Diamagnetism and the Landau bound combined

A particle in the plane has H = Π² + V, where Π = p − A and ħ = 2m = 1. The field curl A is B = r²/2 + 6, and V = r² − 1/r. Enclose its lowest energy E₀ over all angular momenta.

Bounds are rounded outwards (lower ones down, upper ones up). Gaps and percentages come from the rounded numbers as printed.

As [Π₁, Π₂] = iB, Π² − B is a square. By the diamagnetic inequality also Π² ≥ div W − W² for any radial field W, with div W = W′ + W/r. Mixing them in shares θ and 1 − θ gives H ≥ U = V + θB + (1 − θ)(div W − W²).

θ = 0 with W = r/2 + 1 has
  U = r² − 1/r + (−r²/4 − r + 1/r) = 3r²/4 − r
  U + 1/3 = 3r²/4 − r + 1/3 = (3/4)(r − 2/3)² ≥ 0
so E₀ ≥ −1/3 > −0.34.

θ = 1/2 with W = r/2 + 2 has
  U = r² − 1/r + (1/2)(r²/2 + 6) + (1/2)(−r²/4 − 2r − 3 + 2/r) = 9r²/8 − r + 3/2
  U − 5/4 = 9r²/8 − r + 1/4 = (r − 1/2)² + r²/8 ≥ 0
so E₀ ≥ 5/4 = 1.25.

Upper bound. Take A azimuthal, of size r³/8 + 3r. Radial states see the potential r⁶/64 + 3r⁴/4 + 10r² − 1/r. The state ψ = e^(−a²r²/2) has ⟨rⁿ⁺²⟩/⟨rⁿ⟩ = (n + 2)/(2a²) and ⟨r⟩ = √π/(2a), and kinetic energy a². So ⟨H⟩ = a² + 3/(32a⁶) + 3/(2a⁴) + 10/a² − √π·a, which has a minimum near a = 2.08, and a = 2 gives E₀ ≤ 4 + 3/2048 + 3/32 + 5/2 − 2√π = 13507/2048 − 2√π < 3.06.

So 1.25 ≤ E₀ ≤ 3.06, a gap of 27% of ⟨Π²⟩ (6.68). Numerically (uncertified) E₀ ≈ 2.871. On the same scale the lower bounds −0.34 and 1.25 miss it by 48% and 24%, and the upper by 2.8%.